Classical Heisenberg spins on the square-octagon lattice, with J₁, J₂, J₃ and J₅

The infinite square-octagon lattice consists of the integer points (x, y) with exactly one coordinate divisible by 3, with metric R² = x² + y². Each site has a classical unit vector S in three dimensions, and H = Σ J Sᵢ·Sⱼ, counting each pair once, with couplings labelled by symmetry class.

class | R² | example | pairs per site
1 | 1 | (1,0) to (2,0) | 1/2
2 | 2 | (1,0) to (0,1) | 1
3 | 4 | (−1,0) to (1,0) | 1/2
5 | 8 | (2,0) to (0,2) | 1

Bound the ground-state energy per site, E₀, for (J₁, J₂, J₃, J₅) = (5, 2, 1, 1), (−6, −1, 1, −1), (4, −1, 3, 1) and (5, 3, 3, −1).

Decimal bounds are rounded outwards (lower ones down, upper ones up). Gaps come from the printed bounds.

The Luttinger–Tisza method relaxes |S| = 1 on every site to ⟨|S|²⟩ = 1 on average. The energy is then a quadratic form in Fourier modes, so E₀ ≥ min λ(k), where λ is the lowest eigenvalue of Λ = ½ Σ J e^(ik·r), summed over the separations r from one sublattice to another. Here k·r = ux + vy, and the sublattices are those of (0,1), (1,0), (0,2) and (2,0). The nonzero upper entries are
Λ₁₂ = (1/2)J₂ e^(i(u−v)) + (1/2)J₅ e^(i(−2u+2v))
Λ₁₃ = (1/2)J₁ e^(iv) + (1/2)J₃ e^(−2iv)
Λ₁₄ = Λ₂₃ = (1/2)J₂ e^(i(−u−v)) + (1/2)J₅ e^(i(2u+2v))
Λ₂₄ = (1/2)J₁ e^(iu) + (1/2)J₃ e^(−2iu)
Λ₃₄ = (1/2)J₂ e^(i(−u+v)) + (1/2)J₅ e^(i(2u−2v))

Symmetric points of the zone, with some exact eigenvalues, are:
k₁ = (0°, 0°): (J₁ − 2J₂ + J₃ − 2J₅)/2, (−J₁ − J₃)/2 (×2), (J₁ + 2J₂ + J₃ + 2J₅)/2
k₂ = (60°, 0°): (−J₁ − J₃)/2, (J₁ − J₃)/2, and two more
k₃ = (60°, 60°): (J₃ − J₁ − 2J₂ − 2J₅)/2, (J₁ − J₃)/2 (×2), (2J₂ + J₃ + 2J₅ − J₁)/2

For (5, 2, 1, 1), in terms of each class's mean C = ⟨Sᵢ·Sⱼ⟩, the energy per site is E = (5/2)C₁ + 2C₂ + (1/2)C₃ + C₅ ≥ −6. A squared sum of the spins a, b, c, … of a cluster is never negative, and averaging it over the cluster's symmetry images constrains these means. Brackets give the classes of its pairs. Elaborate squares can do better than simple ones, but are listed only where they match the best bound from λ.
On the right triangle a (−1,0), b (1,0), c (0,1) [ac, bc in class 2; ab in 3], ⟨|a + b + 2c|²⟩ = 6 + 8C₂ + 2C₃, so L₁ = 3 + 4C₂ + C₃ ≥ 0. So E + 5 = (1/2)L₁ + (5/2)(1 + C₁) + (1 + C₅) ≥ 0.
In floating point, λ = −3, −3, −5 at the symmetric points. The least found is −5, at k₃.
Collinear spins at azimuth k·r + φ on the site at r (one φ for each sublattice), with k = (60°, 60°), φ = (0°, 180°, 120°, −60°), all at polar angle 90° (as whenever none is given), have C = (−1, −1, 1, −1) and E = −5. So E₀ = −5. Relative to the size of the upper bound, the gaps were 20% (bonds) and 0 (squares). The lower bound used only ⟨|S|²⟩ = 1, so it holds for every mode. The uniform mode has eigenvalue 6, so at magnetization M, E ≥ −5 + 11M², and a field h ≥ 22, which adds −hM, saturates the spins.

For (−6, −1, 1, −1), E = −3C₁ − C₂ + (1/2)C₃ − C₅ ≥ −11/2.
On the square a (0,−1), b (−1,0), c (1,0), d (0,1) [ab, ac, bd, cd in 2; ad, bc in 3], ⟨|b + c − a − d|²⟩ = 4 − 8C₂ + 4C₃, so L₂ = 1 − 2C₂ + C₃ ≥ 0. So E + 9/2 = (1/2)L₂ + 3(1 − C₁) + (1 − C₅) ≥ 0.
Here λ = −9/2, −7/2, −7/2 at the symmetric points. The least found is −9/2, at k₁.
Collinear spins with k = (0°, 0°), φ = (0°, 0°, 0°, 0°) have C = (1, 1, 1, 1) and E = −9/2. So E₀ = −9/2. The gaps were 22% (bonds) and 0 (squares).

For (4, −1, 3, 1), E = 2C₁ − C₂ + (3/2)C₃ + C₅ ≥ −11/2. Better, E + 9/2 = (1/2)L₂ + 2(1 + C₁) + (1 + C₃) + (1 + C₅) ≥ 0.
Here λ = −7/2, −7/2, −1/2 at the symmetric points. The least found is −3.5355, at k = (13.8°, 13.8°). A grid of N steps along each reciprocal period misses at most B(2π/N)²/8, where B sums bounds on Λ's second derivatives in those phases. With B = 26/9, the grids N = 8, 64, 8192 (refined only where needed, in interval arithmetic) have the least λ = −3.5345, −3.53523, −3.5355, and so prove E₀ ≥ −3.76, −3.5388, −3.5356.
Coplanar spins with k = (13.8°, 13.8°), φ = (0°, 180°, −165.9°, 14.1°) have C = (−0.88377, −0.01382, −0.97237, −0.32326) and E ≤ −3.5355. So −3.5356 ≤ E₀ ≤ −3.5355. The gaps were 56% (bonds), 27% (squares) and 0.0028% (Luttinger–Tisza, all from the grid and rounding).

For (5, 3, 3, −1), E = (5/2)C₁ + 3C₂ + (3/2)C₃ − C₅ ≥ −8.
On the sites of L₂, ⟨|a + b + c + d|²⟩ = 4 + 8C₂ + 4C₃, so L₃ = 1 + 2C₂ + C₃ ≥ 0.
On the straight row a (−2,0), b (−1,0), c (1,0), d (2,0) [ab, cd in 1; bc in 3; ac, bd in a further class 6, with R² = 9; ad in a further class 9, with R² = 16], ⟨|c + d − a − b|²⟩ = 4 + 4C₁ − 2C₃ − 4C₆ − 2C₉, so 2 + 2C₁ − C₃ − 2C₆ − C₉ ≥ 0. On a (0,−2), b (−1,0), c (1,0), d (2,0), e (0,1) [cd in 1; be, ce in 2; bc in 3; ab, ac, de in a further class 4, with R² = 5; ad in 5; ae, bd in 6], ⟨|b + 3c + 2d + e − a|²⟩ = 16 + 12C₁ + 8C₂ + 6C₃ − 4C₅ − 4C₄ + 2C₆, so 8 + 6C₁ + 4C₂ + 3C₃ − 2C₅ − 2C₄ + C₆ ≥ 0. On a (−2,0), b (−1,0), c (1,0), d (2,0), e (0,1), f (0,2) [ab, cd, ef in 1; be, ce in 2; bc in 3; ae, bf, cf, de in 4; af, df in 5; ac, bd in 6; ad in 9], ⟨|b + c + 3e + 3f − a − d|²⟩ = 22 + 14C₁ + 12C₂ + 2C₃ − 12C₅ − 4C₆ + 2C₉, so 11 + 7C₁ + 6C₂ + C₃ − 6C₅ − 2C₆ + C₉ ≥ 0. On a (0,−1), b (−1,0), c (1,0), d (2,0), e (0,1), f (0,2) [cd, ef in 1; ab, ac, be, ce in 2; ae, bc in 3; ad, bf, cf, de in 4; df in 5; af, bd in 6], ⟨|2a + 2b + 3c + d + 3e + f|²⟩ = 28 + 12C₁ + 50C₂ + 24C₃ + 2C₅ + 20C₄ + 8C₆, so 14 + 6C₁ + 25C₂ + 12C₃ + C₅ + 10C₄ + 4C₆ ≥ 0. Adding these four with weights 9, 20, 9 and 4 cancels C₄, C₆ and C₉ and leaves 333 + 225C₁ + 234C₂ + 108C₃ − 90C₅ ≥ 0, or L₄ = 37 + 25C₁ + 26C₂ + 12C₃ − 10C₅ ≥ 0. So E + 4 = (1/5)L₃ + (1/10)L₄ + (1/10)(1 + C₃) ≥ 0.
Here λ = −4, −4, −3 at the symmetric points. The least found is −4, at k₁ and k₂.
Collinear spins with k = (0°, 0°), φ = (0°, 180°, 180°, 0°) have C = (−1, 0, −1, 0) and E = −4. So E₀ = −4. The gaps were 100% (bonds) and 0 (squares).